16 spin-polarized electrons in a two-dimensional parabolic dot

N = 16 spin-polarized electrons have H = Σ½(pᵢ² + rᵢ²) + ΣV(rᵢⱼ) on ℝ², in oscillator units, with V = 0.25/r for each of 120 pair distances r. The ratio of the oscillator length to the effective Bohr radius is thus 0.25. E is the ground-state energy.

Bounds are rounded outwards (lower ones down, upper ones up), and the constants in the Onsager bound in the safe direction. Gaps come from the printed numbers.

Filling shells gives 1 × 1 + 2 × 2 + 3 × 3 + 4 × 4 + 5 × 5 + 1 × 6 = 61 for V = 0, of which 60 is internal. Keeping fractions x of the internal kinetic energy and y of the trap leaves 60√(xy).

Tangent: convexity in r² gives 1/r ≥ 3/(2 × 2.95) − r²/(2 × 2.95³). Over 120 pairs that uses 16 × 0.25/2.95³ = 0.15581 of the trap, so E ≥ 1 + 60√0.84419 + 45/2.95, at least 71.38.

Pairs: give them 0.01 of the kinetic energy and 0.16 of the trap, as 0.02p²/16 + 0.16r²/32 + 0.25/r each. Its levels are certified to be at least 0.1327 in odd states. So E ≥ 1 + 60√(0.99 × 0.84) + 120 × 0.1327 ≥ 71.63. Giving them everything, as Hall and Post do, yields 48.12.

Onsager: centre a countercharge 16 on the centre of mass, ρ = 0, with surface density ∝ √(3.85² − ρ²). In the plane its potential is at least 12π(1 − ρ²/29.645)/3.85, and its self-energy is 76.8π/3.85. Spreading each electron on a sphere of radius 3.85/√48 costs at most √48/3.85. As field energy is positive, ΣV + 0.16516 × ½Σρᵢ² ≥ 0.25 × (94.002 − 28.793) up to rounding, so E ≥ 1 + 60√0.83484 + 16.302, at least 72.12.

From above, average the C(6, 1) determinants of least quanta at internal frequency Ω. By relative quanta q, with 1/r in units of √(πΩ/2):
q | pairs | ⟨1/r⟩ | product
1 | 5737/128 | 1/2 | 22.410
3 | 1311/32 | 3/8 | 15.363
5 | 1563/64 | 5/16 | 7.632
7 | 287/32 | 35/128 | 2.452
9 | 105/128 | 63/256 | 0.202
The sum is 48.059, so the energy is 1 + 30(Ω + 1/Ω) + 15.058√Ω, and Ω = 0.89 gives E ≤ 75.62.

Relative to the shift 75.62 − 61, the gaps are 29% for the tangent, 27% for pairs and 24% for Onsager, so 72.12 ≤ E ≤ 75.62.

For other N:
N | free | tangent point | tangent bound | radius | Onsager | Ω | upper
8 | 22 | 2.55 | 24.81 | 3.5 | 24.47 | 0.92 | 25.80
15 | 55 | 2.9 | 64.25 | 3.8 | 64.76 | 0.89 | 67.96
17 | 67 | 3 | 78.58 | 3.9 | 79.57 | 0.89 | 83.38
32 | 172 | 3.5 | 208.36 | 4.4 | 216.33 | 0.86 | 225.17